3 fermions (2 up, 1 down) with linear attraction and Coulomb repulsion in 3D

In the 3D continuum (ħ = 1), 3 fermions (2 up, 1 down) have H = Σ pᵢ²/2 + Σ (1/(2rᵢⱼ) + rᵢⱼ), with 3 pairs. Bound the lowest energy E at zero total momentum.

Final and intermediate bounds are rounded outwards (lower ones down, upper ones up), with their coefficients rounded in the safe direction. Gaps come from the printed numbers.

1. Hall and Post's identity. At zero total momentum Σ pᵢ² = Σ (pᵢ − pⱼ)²/3, so H is 2/3 of a sum over pairs of h = −∇² + 3/(4r) + 3r/2. Total spin at least 1/2 makes at least 3·3·1/8 + 3/8 = 3/2 of the 3 pairs triplets on average, and those are odd in r. Odd levels lie higher, so that least number is the worst case.

2. A Coulomb envelope. Positive powers of r are convex in 1/r, so they lie above their tangents, and −∇² − g/r ≥ −g²/(2ℓ + 2)² at angular momentum ℓ.
Touching at r = 1.25, h ≥ −∇² + 3.75 − 1.59375/r ≥ 3.75 − 1.59375²/4 ≥ 3.1149 for even pairs.
Touching at r = 1.84, h ≥ −∇² + 5.52 − 4.3284/r ≥ 5.52 − 4.3284²/16 ≥ 4.3490 for odd pairs.
So E ≥ 3.1149 + 4.3490 ≥ 7.463.

3. Local energies. If φu > 0 and Q = r(h − ε)(φu)/φ ≥ 0, then h ≥ ε at that angular momentum, by Barta's inequality. The polynomial u is the series solution of Q = 0, cut off and rounded down.
Even pairs are lowest at ℓ = 0.
ε = 3.3, φ = exp(−1.2r): Q = −ru″ − (2 − 2.4r)u′ + (3.15 − 4.74r + 1.5r²)u.
Then u = 1 + 1.5r gives Q ≥ 0.15 + 3.58r − 5.61r² + 2.25r³ ≥ 0, as 5.61² ≤ 4·3.58·2.25.
ε = 3.51, φ = exp(−1.6r): Q = −ru″ − (2 − 3.2r)u′ + (3.95 − 6.07r + 1.5r²)u.
Then u = 1 + 1.97r + 1.33r² gives Q ≥ 0.01 + 0.0355r + 3.307r² − 5.119r³ + 1.995r⁴ ≥ 0, as 5.119² ≤ 4·3.307·1.995.
ε = 3.60, φ = exp(−2r): Q = −ru″ − (2 − 4r)u′ + (4.75 − 7.6r + 1.5r²)u.
Then u = 1 + 2.37r + 2.18r² + 0.940r³ gives Q ≥ 0.01 + 0.0575r + 0.003r² + 2.732r³ − 3.874r⁴ + 1.41r⁵ ≥ 0, as 3.874² ≤ 4·2.732·1.41.
Odd pairs are lowest at ℓ = 1.
ε = 4.4, φ = r·exp(−1.4r): Q = −ru″ − (4 − 2.8r)u′ + (6.35 − 6.36r + 1.5r²)u.
Then u = 1 + 1.5r gives Q ≥ 0.35 + 7.36r − 8.04r² + 2.25r³ ≥ 0, as 8.04² ≤ 4·7.36·2.25.
ε = 4.61, φ = r·exp(−1.8r): Q = −ru″ − (4 − 3.6r)u′ + (7.95 − 7.85r + 1.5r²)u.
Then u = 1 + 1.98r + 1.50r² gives Q ≥ 0.03 + 0.019r + 8.682r² − 8.805r³ + 2.25r⁴ ≥ 0, as 8.805² ≤ 4·8.682·2.25.
ε = 4.70, φ = r·exp(−2.1r): Q = −ru″ − (4 − 4.2r)u′ + (9.15 − 9.11r + 1.5r²)u.
Then u = 1 + 2.287r + 2.142r² + 1.014r³ gives Q ≥ 0.002 + 0.00145r + 0.00553r² + 5.9713r³ − 6.0246r⁴ + 1.521r⁵ ≥ 0, as 6.0246² ≤ 4·5.9713·1.521.
The first polynomials give E ≥ 3.3 + 4.4 = 7.7, and the last E ≥ 3.60 + 4.70 = 8.3.

4. A trial state. Fill the unit oscillator's orbitals, labelled by Cartesian quanta: (0,0,0) (1,0,0) for spin up; (0,0,0) for spin down. The pair distribution follows from the form factors ⟨a|e^(ik·r)|b⟩, quoted without e^(−x/2), where x = k²/2. Each mode contributes the Laguerre polynomial Lₙ(y) on the diagonal, and the squared modulus (m!/n!)y^(n−m)[Lₘ^(n−m)(y)]² between m < n quanta, with y half the square of that component of k. The squared form factors between different orbitals average to x/3 for (0,0,0)(1,0,0).
Averaged over directions, the square of the diagonal form factors' sum is 9 − 2x + x²/5.
Exchange removes the sum of all squared moduli, 2 + x²/5 (spin up) and 1 (spin down).
Halving the rest, Σ⟨e^(ik·rᵢⱼ)⟩ = (3 − x)e^(−x). By Fourier transformation, xʲe^(−x) adds to ⟨rˢ⟩ the Gaussian's value times (−s/2)(1 − s/2)…(j − 1 − s/2).
In Σ⟨1/rᵢⱼ⟩ the powers of x count as 1, 1/2 times √(2/π), which gives (3 − 1/2)·√(2/π) ≤ 1.9948.
In Σ⟨rᵢⱼ⟩ the powers of x count as 1, −1/2 times 2√(2/π), which gives (3 + 1/2)·2√(2/π) ≤ 5.5852.
No particle can lose a quantum, so the centre of mass is in its ground state, and the relative motion has the oscillator energy 1 + 3 = 4, half of it kinetic.

5. The upper bound. Stretching that state by t gives ⟨H⟩ ≤ 2/t² + 0.9974/t + 5.5852t. At t = 0.96, E ≤ 8.571.

Result: 8.3 ≤ E ≤ 8.571. Relative to the trial state's kinetic energy, 2/0.96² ≈ 2.17, the gaps are 51.1% (Coulomb envelope), 40.1% (first polynomial) and 12.5% (last polynomial). The pair's numerical solution, which guided each ε, would give 8.564 (uncertified).

Second case. 3 fermions (2 up, 1 down) have H = Σ pᵢ²/2 + Σ (1/rᵢⱼ + rᵢⱼ), with 3 pairs.

1. Hall and Post's identity. At zero total momentum Σ pᵢ² = Σ (pᵢ − pⱼ)²/3, so H is 2/3 of a sum over pairs of h = −∇² + 3/(2r) + 3r/2. Total spin at least 1/2 makes at least 3·3·1/8 + 3/8 = 3/2 of the 3 pairs triplets on average, and those are odd in r.

2. A Coulomb envelope.
Touching at r = 1.4, h ≥ −∇² + 4.2 − 1.44/r ≥ 4.2 − 1.44²/4 = 3.6816 for even pairs.
Touching at r = 1.94, h ≥ −∇² + 5.82 − 4.1454/r ≥ 5.82 − 4.1454²/16 ≥ 4.7459 for odd pairs.
So E ≥ 3.6816 + 4.7459 ≥ 8.427.

3. Local energies.
Even pairs are lowest at ℓ = 0.
ε = 3.9, φ = exp(−1.1r): Q = −ru″ − (2 − 2.2r)u′ + (3.7 − 5.11r + 1.5r²)u.
Then u = 1 + 1.8r gives Q ≥ 0.1 + 5.51r − 7.70r² + 2.7r³ ≥ 0, as 7.70² ≤ 4·5.51·2.7.
ε = 4.07, φ = exp(−1.5r): Q = −ru″ − (2 − 3r)u′ + (4.5 − 6.32r + 1.5r²)u.
Then u = 1 + 2.25r + 1.75r² gives Q ≥ 0.055r + 5.655r² − 7.685r³ + 2.625r⁴ ≥ 0, as 7.685² ≤ 4·5.655·2.625.
ε = 4.18, φ = exp(−2r): Q = −ru″ − (2 − 4r)u′ + (5.5 − 8.18r + 1.5r²)u.
Then u = 1 + 2.75r + 2.99r² + 1.61r³ gives Q ≥ 0.005r + 0.05r² + 7.841r³ − 8.685r⁴ + 2.415r⁵ ≥ 0, as 8.685² ≤ 4·7.841·2.415.
Odd pairs are lowest at ℓ = 1.
ε = 4.9, φ = r·exp(−1.4r): Q = −ru″ − (4 − 2.8r)u′ + (7.1 − 6.86r + 1.5r²)u.
Then u = 1 + 1.775r gives Q ≥ 10.712r − 10.677r² + 2.6625r³ ≥ 0, as 10.677² ≤ 4·10.712·2.6625.
ε = 5.09, φ = r·exp(−2.1r): Q = −ru″ − (4 − 4.2r)u′ + (9.9 − 9.5r + 1.5r²)u.
Then u = 1 + 2.475r + 2.539r² + 1.358r³ gives Q ≥ 0.0075r + 0.0072r² + 10.147r³ − 9.0925r⁴ + 2.037r⁵ ≥ 0, as 9.0925² ≤ 4·10.147·2.037.
ε = 5.19, φ = r·exp(−2.8r): Q = −ru″ − (4 − 5.6r)u′ + (12.7 − 13.03r + 1.5r²)u.
Then u = 1 + 3.17r + 4.49r² + 3.75r³ + 2.03r⁴ + 0.728r⁵ + 0.163r⁶ gives Q ≥ 0.02 + 0.081r + 0.0059r² + 0.0353r³ + 0.0055r⁴ + 0.0017r⁵ + 1.106r⁶ − 1.032r⁷ + 0.2445r⁸ ≥ 0, as 1.032² ≤ 4·1.106·0.2445.
The first polynomials give E ≥ 3.9 + 4.9 = 8.8, and the last E ≥ 4.18 + 5.19 = 9.37.

4. A trial state. As in the last case.

5. The upper bound. Stretching that state by t gives ⟨H⟩ ≤ 2/t² + 1.9948/t + 5.5852t. At t = 1.03, E ≤ 9.575.

Result: 9.37 ≤ E ≤ 9.575. Relative to the trial state's kinetic energy, 2/1.03² ≈ 1.89, the gaps are 60.7% (Coulomb envelope), 41.0% (first polynomial) and 10.8% (last polynomial). The pair's numerical solution would give 9.556 (uncertified).